Raising a lower bound with many small moment matrices: three empty orbitals and one lone pair of BeO at 2.60 Å

BeO, with its nuclei 2.60 Å apart along z. We keep 2 electrons in 4 localized RHF/cc-pVTZ orbitals, and freeze the other 10. Filled in the mean field: 1 = s(Be). Empty: 2 = px(Be), 3 = py(Be), 4 = pz(Be).

Let a_p and b_p remove an up and a down electron from orbital p, and E_pq = a_p†a_q + b_p†b_q. Then H = Σ h_pq E_pq + ½ Σ (pq|rs) (E_pq E_rs − δ_qr E_ps) is defined by these rounded integrals, with h_pq = h_qp and (pq|rs) = (qp|rs) = (rs|pq). Any others are set to zero. That can drop small repulsion integrals, apart from their mean field, which we add to h. With that and the rounding, this H is only a model of the active space. Energies are in millihartree.
h11 = −674, h22 = −519, h33 = −519, h44 = −511, h14 = −14
(11|11) = 338, (11|22) = 334, (11|33) = 334, (11|44) = 341, (22|22) = 364, (22|33) = 326, (22|44) = 329, (33|33) = 364, (33|44) = 329, (44|44) = 371
(12|12) = 67, (13|13) = 67, (14|14) = 72, (23|23) = 19, (24|24) = 20, (34|34) = 20
(11|14) = 14, (22|14) = 3, (33|14) = 3, (44|14) = −2

E₀ is the lowest energy of this finite-basis H for 2 electrons with total spin 0. ⟨H⟩ is linear in the moments γ_pq = ⟨E_pq⟩ and Γ(pq|rs) = ⟨E_pq E_rs⟩ − δ_qr γ_ps, the spin-free one- and two-electron reduced density matrices (RDMs). As H is real, we can take the state to be real, with γ_pq = γ_qp and Γ(pq|rs) = Γ(rs|pq) = Γ(qp|sr). Minimizing ⟨H⟩ over all values of the moments that meet a chosen set of necessary conditions is a semidefinite program, and gives a lower bound (the variational 2-RDM method, or bootstrap).

Our operators are the excitations E_pq, the triplet excitations M_pq = √6 b_p†a_q, the singlet pairs S_pq = b_q a_p + b_p a_q, the triplet pairs T_pq = √6 a_q a_p, the hole pairs S† and T†, and c_p = √2 a_p and c†. The square roots only clear fractions. Averaging a state over all directions of its spin leaves γ and Γ unchanged, so we always do so, for trial states too. Then γ and Γ determine the averages of our operators' products. Normal ordering gives
⟨E_pq†E_rs⟩ = δ_pr γ_qs + Γ(qp|rs)
⟨M_pq†M_rs⟩ = 3δ_pr γ_qs − Γ(qp|rs) − 2Γ(qs|rp)
⟨S_pq†S_rs⟩ = Γ(pr|qs) + Γ(ps|qr)
⟨T_pq†T_rs⟩ = Γ(pr|qs) − Γ(ps|qr)
For holes, add 2δ_pq w_rs + 2δ_rs w_pq − δ_ps w_rq − δ_rq w_ps to each Γ(pq|rs), where w = δ − γ.

The N-representability conditions that we impose are:
- Sum rules, two for the number of electrons and one for the total spin: R = Σ γ_pp − 2, R_pq = Σ_r Γ(pq|rr) − γ_pq and V_pq = Σ_r Γ(pr|rq) − γ_pq are zero.
- Box bounds: 0 ≤ γ_pp ≤ 2, 0 ≤ Γ(pp|qq) ≤ 4, and any other γ is within ±1 and Γ within ±2.
- ⟨A†A⟩ ≥ 0 for each single operator A above.
- The square O†O has ⟨O†O⟩ ≥ 0 for every real combination O of the operators in a chosen basis, so that their moment matrix ⟨A†B⟩ is positive semidefinite. It has a block for each type of operator, and the constant 1 counts as type E. Complete blocks give the P (S, T), Q (S†, T†) and G (E, M) conditions. With only two electrons, P alone would already be exact.

This H is small enough to diagonalize, so we do that first. To make a trial state, we take the main kets of the exact lowest state, and optimize and round their amplitudes. This trial state, which we don't normalize, gives an upper bound. In its kets, pq creates the singlet pair a_p†b_q† + a_q†b_p†, and pp creates a_p†b_p†.
ψ = 100|11⟩ − 17|44⟩ − 16|22⟩ − 16|33⟩ − |14⟩
Its energy is U ≈ −1043.967, and its correlation energy, counted from its first ket, is 34. The orbitals hold 1.85, 0.05, 0.05 and 0.05 electrons. By the gap we mean U minus the lower bound, and by a gain or loss a rise or fall of the lower bound. We also solve with complete blocks beforehand, and use that bound and E₀ to judge our progress and decide when to stop.

We start with these operators in the basis:
Complete blocks: T
The bound is then −1626.

Small matrices are cheaper than large ones, so instead of enlarging that basis we now choose small sets of operators of one type, and require each set's own moment matrix to be positive semidefinite. Sets may overlap. A step can start a new set, extend one, or merge two, and its cost is the number of new entries below the diagonal. At each step we look for moves that would rule out the current minimizer, and shortlist them by cheap estimates that use ψ. We try each candidate by solving again, and keep the one that gains most for its cost. Those that we show or work through are picked afterwards: the best of each sort of move, and a random sample of the others. Choices are made before rounding, and ties or very near ties are broken arbitrarily. Gains, losses and computed bounds follow from the rounded gaps, so a very small gain or loss shows as zero. Moments, matrix entries, weights and other diagnostics are each rounded from unrounded values, so they can disagree in the last digits, or show as zero when small. Numbers are computed in floating point unless they are called proved. Proved bounds are rounded outwards, and the windows between them come from the printed numbers, as do percentages. By the minimizer we mean the optimal moments, taken near their analytic centre if they aren't unique.

The dual solution is a certificate: it writes ⟨H⟩ as the bound plus nonnegative terms, such as weighted squares. A term's slack is its value in ψ, so the slacks add up to the gap and show where the bound, or ψ, falls short. In a tight certificate, an operator's square can therefore have a large weight only if the operator nearly annihilates ψ. A certificate's split into squares isn't unique, so squares that we quote in different places can come from different splits.

Step 1. The gap is 582. We try 23 candidates, and show 7.
Terms with most slack, taking at most one from each block: 72(2 + Γ(14|14)) has 121; 67(2 + Γ(12|12)) has 114; 67(2 + Γ(13|13)) has 114.
The minimizer has Γ(14|44) = 2 (0.00 in ψ; coefficient −4 in ⟨H⟩, counting every term with this moment), Γ(11|44) = 0, Γ(14|41) = 0 and Γ(44|44) = 0. For O = S14 − S44,
⟨O†O⟩ = [Γ(11|44) + Γ(14|41)] + 2Γ(44|44) − 4Γ(14|44) = 0.00 + 0.00 − 8.00 = −8.00, against 0.09 in ψ.
candidate | a violated O | ⟨O†O⟩ | in ψ | cost | gain
start {E12, E21} | E12 + 0.6 E21 | −1.7 | 0.36 | 1 | 113
start {M14, M41} | M14 − 0.6 M41 | −5.0 | 1.0 | 1 | 130
start {S11, S22} | S22 + 0.6 S11 | −3.4 | 0.72 | 1 | 121
start {S11, S33, S44} | S33 + S44 + 0.7 S11 | −17 | 0.5 | 3 | 293
start {S14, S44} | S14 − S44 | −8.0 | 0.09 | 1 | 20
start {S22, S33} | S22 + S33 | −8.0 | 0.38 | 1 | 38
start {S33, S44} | S33 + S44 | −8.0 | 0.40 | 1 | 40
We start {M14, M41}.

Step 2. The gap is 452. We try 22 candidates, and show 4.
The minimizer has Γ(11|14) = −2 (−0.02 in ψ; coefficient 28 in ⟨H⟩), γ14 = 1 (−0.02 in ψ; coefficient −28 in ⟨H⟩), γ11 = 1.93, γ44 = 0.07, Γ(11|11) = 1.93, Γ(11|44) = 0 and Γ(14|41) = 0. For O = M11 − M14,
⟨O†O⟩ = [3γ11 − 3Γ(11|11)] + [3γ44 − 2Γ(11|44) − Γ(14|41)] − 2[3γ14 − 3Γ(11|14)] = 0.00 + 0.21 − 18.00 = −17.79, against 0.1 in ψ.
candidate | a violated O | ⟨O†O⟩ | in ψ | cost | gain
add M11 to {M14, M41} | M11 − M14 | −18 | 0.1 | 2 | 66
start {M24, M42} | M24 − M42 | −12 | 0.6 | 1 | 40
start {S11, S22} | S22 + 0.6 S11 | −3.4 | 0.72 | 1 | 122
start {S33, S44} | S33 + S44 | −7.9 | 0.40 | 1 | 40
We start {S11, S22}.

Step 3. The gap is 330. We try 21 candidates, and show 6.
Slack in each block or other part of the certificate, leaving out any that rounds to zero: box bounds 323, single operators 7.
Terms with most slack: 67(2 + Γ(13|13)) has 114; 22(2 + Γ(11|14)) has 44; 20(2 + Γ(24|24)) has 41.
The minimizer has Γ(13|13) = −2 (−0.30 in ψ; coefficient 67 in ⟨H⟩), γ11 = 1.87, γ33 = 0 and Γ(13|31) = 0. For O = E13 + 0.6 E31,
⟨O†O⟩ = [γ33 + Γ(13|31)] + 0.36[γ11 + Γ(13|31)] + 1.2Γ(13|13) = 0.00 + 0.67 − 2.40 = −1.73, against 0.36 in ψ.
candidate | a violated O | ⟨O†O⟩ | in ψ | cost | gain
add S33 to {S11, S22} | S22 + S33 | −7.9 | 0.38 | 2 | 162
start {E13, E31} | E13 + 0.6 E31 | −1.7 | 0.36 | 1 | 116
start {E41, E44} | E44 − 0.8 E41 | −3.5 | 1.3 | 1 | 25
start {M24, M42} | M24 − M42 | −12 | 0.6 | 1 | 39
start {S11, S33} | S33 + 0.6 S11 | −3.5 | 0.72 | 1 | 123
start {S22, S33} | S22 + S33 | −7.9 | 0.38 | 1 | 38
We start {S11, S33}.

Step 4. The gap is 207.2. We try 19 candidates, and show 6.
The off-diagonal moments that lower the minimizer's energy most, relative to ψ, are Γ(11|14) = −2 (−0.02 in ψ; coefficient 28 in ⟨H⟩), Γ(24|24) = −2 (0.05 in ψ; coefficient 20 in ⟨H⟩) and Γ(34|34) = −2 (0.05 in ψ; coefficient 20 in ⟨H⟩).
The minimizer has Γ(23|23) = −2 (0.05 in ψ; coefficient 19 in ⟨H⟩), Γ(22|22) = 0.06 and Γ(33|33) = 0.06. For O = S22 + S33,
⟨O†O⟩ = 2Γ(22|22) + 2Γ(33|33) + 4Γ(23|23) = 0.12 + 0.12 − 8.00 = −7.76, against 0.38 in ψ.
candidate | a violated O | ⟨O†O⟩ | in ψ | cost | gain
merge {S11, S22} and {S11, S33} | S22 + S33 | −7.8 | 0.38 | 1 | 39.1
add M11 to {M14, M41} | M11 − M14 | −18 | 0.1 | 2 | 66.0
start {M11, M14} | M11 − M14 | −18 | 0.1 | 1 | 66.0
start {S22, S33} | S22 + S33 | −7.8 | 0.38 | 1 | 36.9
start {S22, S33, S44} | S22 + S33 + S44 | −24 | 0.9 | 3 | 116.2
start {S33, S44} | S33 + S44 | −7.8 | 0.40 | 1 | 38.8
We start {M11, M14}.

Step 5. The gap is 141.2. We try 18 candidates, and show 8.
Slack by part: box bounds 141.
Terms with most slack: 20(2 + Γ(24|24)) has 41; 20(2 + Γ(34|34)) has 41; 19(2 + Γ(23|23)) has 39.
The minimizer has Γ(14|44) = 2 (0.00 in ψ; coefficient −4 in ⟨H⟩), Γ(11|44) = 0, Γ(14|41) = 0 and Γ(44|44) = 0.06. For O = S14 − S44,
⟨O†O⟩ = [Γ(11|44) + Γ(14|41)] + 2Γ(44|44) − 4Γ(14|44) = 0.00 + 0.12 − 8.00 = −7.88, against 0.09 in ψ.
candidate | a violated O | ⟨O†O⟩ | in ψ | cost | gain
merge {S11, S22} and {S11, S33} | S22 + S33 | −7.8 | 0.38 | 1 | 39.1
add S44 to {S11, S22} | S22 + S44 | −7.8 | 0.40 | 2 | 41.1
start {M14, M44} | M14 + M44 | −12 | 0.1 | 1 | 20.0
start {M24, M42} | M24 − M42 | −12 | 0.6 | 1 | 38.7
start {M34, M43} | M34 − M43 | −12 | 0.6 | 1 | 38.7
start {S14, S44} | S14 − S44 | −7.9 | 0.09 | 1 | 20.0
start {S22, S33, S44} | S22 + S33 + S44 | −24 | 0.9 | 3 | 116.2
start {S22, S44} | S22 + S44 | −7.8 | 0.40 | 1 | 38.7
We merge {S11, S22} and {S11, S33}.

Step 6. The gap is 102.1. We try 18 candidates, and show 6.
candidate | a violated O | ⟨O†O⟩ | in ψ | cost | gain
add S44 to {S11, S22, S33} | S22 + S44 | −7.8 | 0.40 | 3 | 82.1
start {E24, E42} | E24 + E42 | −3.9 | 0.20 | 1 | 38.8
start {M41, M44} | M44 + 0.6 M41 | −5.2 | 1.9 | 1 | 9.6
start {S14, S22, S44} | S44 − 0.7 S14 + 0.7 S22 | −11 | 0.3 | 3 | 58.7
start {S14, S33, S44} | S44 − 0.7 S14 + 0.7 S33 | −11 | 0.3 | 3 | 58.7
start {S22, S44} | S22 + S44 | −7.8 | 0.40 | 1 | 38.8
We start {S22, S44}.

Step 7. The gap is 63.3. We try 20 candidates, and show 8.
Terms with most slack: 20(2 + Γ(34|34)) has 41; 10(2 − Γ(14|44)) has 20.
The minimizer has Γ(34|34) = −2 (0.05 in ψ; coefficient 20 in ⟨H⟩), γ33 = 0.053, γ44 = 0.067, Γ(33|33) = 0.05 and Γ(44|44) = 0.07. For O = S33† + S44†,
⟨O†O⟩ = [4 − 4γ33 + 2Γ(33|33)] + [4 − 4γ44 + 2Γ(44|44)] + 4Γ(34|34) = 3.89 + 3.87 − 8.00 = −0.24, against 8.0 in ψ.
candidate | a violated O | ⟨O†O⟩ | in ψ | cost | gain
merge {S11, S22, S33} and {S22, S44} | S33 + S44 | −7.8 | 0.40 | 2 | 43.3
add M44 to {M14, M41} | M14 + M44 | −12 | 0.1 | 2 | 19.9
add M44 to {M11, M14} | M14 + M44 | −12 | 0.1 | 2 | 19.9
add S33 to {S22, S44} | S33 + S44 | −7.8 | 0.40 | 2 | 38.7
start {E14, E41, E44} | E44 − 0.8 E14 − 0.5 E41 | −4.8 | 0.36 | 3 | 18.9
start {E14, E44} | E14 − E44 | −3.8 | 0.15 | 1 | 18.9
start {S33, S44} | S33 + S44 | −7.8 | 0.40 | 1 | 38.7
start {S33†, S44†} | S33† + S44† | −0.24 | 8.0 | 1 | 1.1
We start {S33, S44}.

Step 8. The gap is 24.59. We try 21 candidates, and show 7.
Terms with most slack: 10(2 − Γ(14|44)) has 20.
The minimizer has Γ(24|24) = −0.07 (0.05 in ψ; coefficient 20 in ⟨H⟩), Γ(11|11) = 1.81, Γ(12|12) = −0.33, Γ(14|14) = −0.36, Γ(22|22) = 0.06 and Γ(44|44) = 0.07. For O = S22 + S44 + 0.4 S11,
⟨O†O⟩ = 2Γ(22|22) + 2Γ(44|44) + 0.32Γ(11|11) + 4Γ(24|24) + 1.6Γ(12|12) + 1.6Γ(14|14) = 0.12 + 0.14 + 0.58 − 0.28 − 0.53 − 0.58 = −0.55, against 0.018 in ψ.
candidate | a violated O | ⟨O†O⟩ | in ψ | cost | gain
merge {S11, S22, S33} and {S22, S44} | S22 + S44 + 0.4 S11 | −0.55 | 0.018 | 2 | 4.60
merge {S11, S22, S33} and {S33, S44} | S22 + S44 + 0.4 S11 | −0.55 | 0.018 | 2 | 4.60
add M44 to {M14, M41} | M14 + M44 | −12 | 0.1 | 2 | 19.97
add S44 to {S11, S22, S33} | S22 + S44 + 0.4 S11 | −0.55 | 0.018 | 3 | 4.60
start {E14, E41, E44} | E44 − 0.8 E14 − 0.5 E41 | −4.8 | 0.36 | 3 | 18.91
start {M13, M43} | M13 − M43 | −5.6 | 0.28 | 1 | 0.00
start {M14, M44} | M14 + M44 | −12 | 0.1 | 1 | 19.97
We start {M14, M44}.

Step 9. The gap is 4.62. We try 14 candidates, and show 5.
Terms with most slack: the square of S22 + 0.9 S44 with weight 5.5 has 2.0; the square of S33 + 0.9 S44 with weight 5.5 has 2.0.
The minimizer has Γ(34|34) = −0.07 (0.05 in ψ; coefficient 20 in ⟨H⟩), Γ(11|11) = 1.81, Γ(13|13) = −0.33, Γ(14|14) = −0.36, Γ(33|33) = 0.06 and Γ(44|44) = 0.07. For O = S33 + S44 + 0.4 S11,
⟨O†O⟩ = 2Γ(33|33) + 2Γ(44|44) + 0.32Γ(11|11) + 4Γ(34|34) + 1.6Γ(13|13) + 1.6Γ(14|14) = 0.12 + 0.14 + 0.58 − 0.28 − 0.53 − 0.58 = −0.55, against 0.018 in ψ.
candidate | a violated O | ⟨O†O⟩ | in ψ | cost | gain
merge {S11, S22, S33} and {S22, S44} | S22 + S44 + 0.4 S11 | −0.52 | 0.018 | 2 | 4.61
add M11 to {M14, M41} | M11 − M14 + 0.2 M41 | −0.020 | 0.0089 | 2 | 0.00
add M41 to {M11, M14} | M11 − M14 + 0.2 M41 | −0.020 | 0.0089 | 2 | 0.00
add S44 to {S11, S22, S33} | S22 + S44 + 0.4 S11 | −0.52 | 0.018 | 3 | 4.61
add S11 to {S33, S44} | S33 + S44 + 0.4 S11 | −0.55 | 0.018 | 2 | 2.38
We merge {S11, S22, S33} and {S22, S44}.

We stop here, because the gap meets our target of 0.265. We did try 10 more candidates, which would have gained up to 0.000, but we leave them out. We end with 5 sets and 10 entries, for which the bound is −1043.978 and the gap is 0.011:
set | loss if removed
M14, M41 | 0.000
M11, M14 | 66.0
M14, M44 | 19.98
S33, S44 | 0.000
S11, S22, S33, S44 | 326
Merging all the sets of each type would take 12 entries and leave a gap of 0.011.

Completing every block, which gives all of P, Q and G, would leave a gap of 0.011. Adding the T1 and T2 conditions as well, ⟨O†O + OO†⟩ ≥ 0 for every cubic O, would leave 0.011.

For a proof in whole numbers, we take the conditions that we chose, and leave out operators or split blocks wherever that loses little. We then search for whole numbers near their sum-of-squares certificate for 100⟨H⟩, by lattice reduction and simulated annealing, having found nothing good enough for 10⟨H⟩, 20⟨H⟩ or 40⟨H⟩. Each Gram matrix Z below is given by its lower triangle. It is positive semidefinite, since in Gaussian elimination every pivot is positive, and so Σ Z_AB ⟨A†B⟩ ≥ 0.

M11: 7672
M14: −367 20
Pivots: 7672, 2.4

M44: 1339
M14: 167 24
Pivots: 1339, 3.2

S44: 9759
S22: 500 9250
S33: 500 475 9250
S11: 1800 1675 1675 850
Pivots: 9759, 9224, 9202, 0.07

Single squares, with |O|² = O†O: 444|T34|² + 444|T24|²
Sum rules: −52200 R + 32466 R11 + 600 R14 − 1250 R22 − 1250 R33 + 1555 R44 + 5750 V11 + 950 V22 + 950 V33 + 1494 V44
Subtract the averages of all these from 100⟨H⟩. For example, these coefficients of 100⟨H⟩ split as follows:
γ14: −2800 = −2202 (M) − 600 (sum rules) + 2 (remainder)
Γ(11|14): 2800 = 2202 (M) + 600 (sum rules) − 2 (remainder)
Γ(12|12): 6700 = 6700 (S)
Γ(13|13): 6700 = 6700 (S)
Γ(14|14): 7200 = 7200 (S)
Γ(23|23): 1900 = 1900 (S)
Γ(24|24): 2000 = 2000 (S)
Γ(34|34): 2000 = 2000 (S)
The remainder is −104400 + 2γ14 − 2Γ(11|14) + 2184Γ(11|22) + 2184Γ(11|33) + 167Γ(11|44) + 2Γ(14|44) + 35100Γ(22|33) + 32151Γ(22|44) + 32151Γ(33|44), which by the box bounds is at least −104410.
So E₀ ≥ −104410/100. The computed bound was −1043.978, so this shorter proof gives up 0.122.

With the trial state, we have proved −1044.100 ≤ E₀ ≤ −1043.966, a window of 0.134, or 0.39% of ψ's correlation energy. Our earlier diagonalization gave E₀ ≈ −1043.978, so the lower bound is off by 0.122 and the upper by 0.012.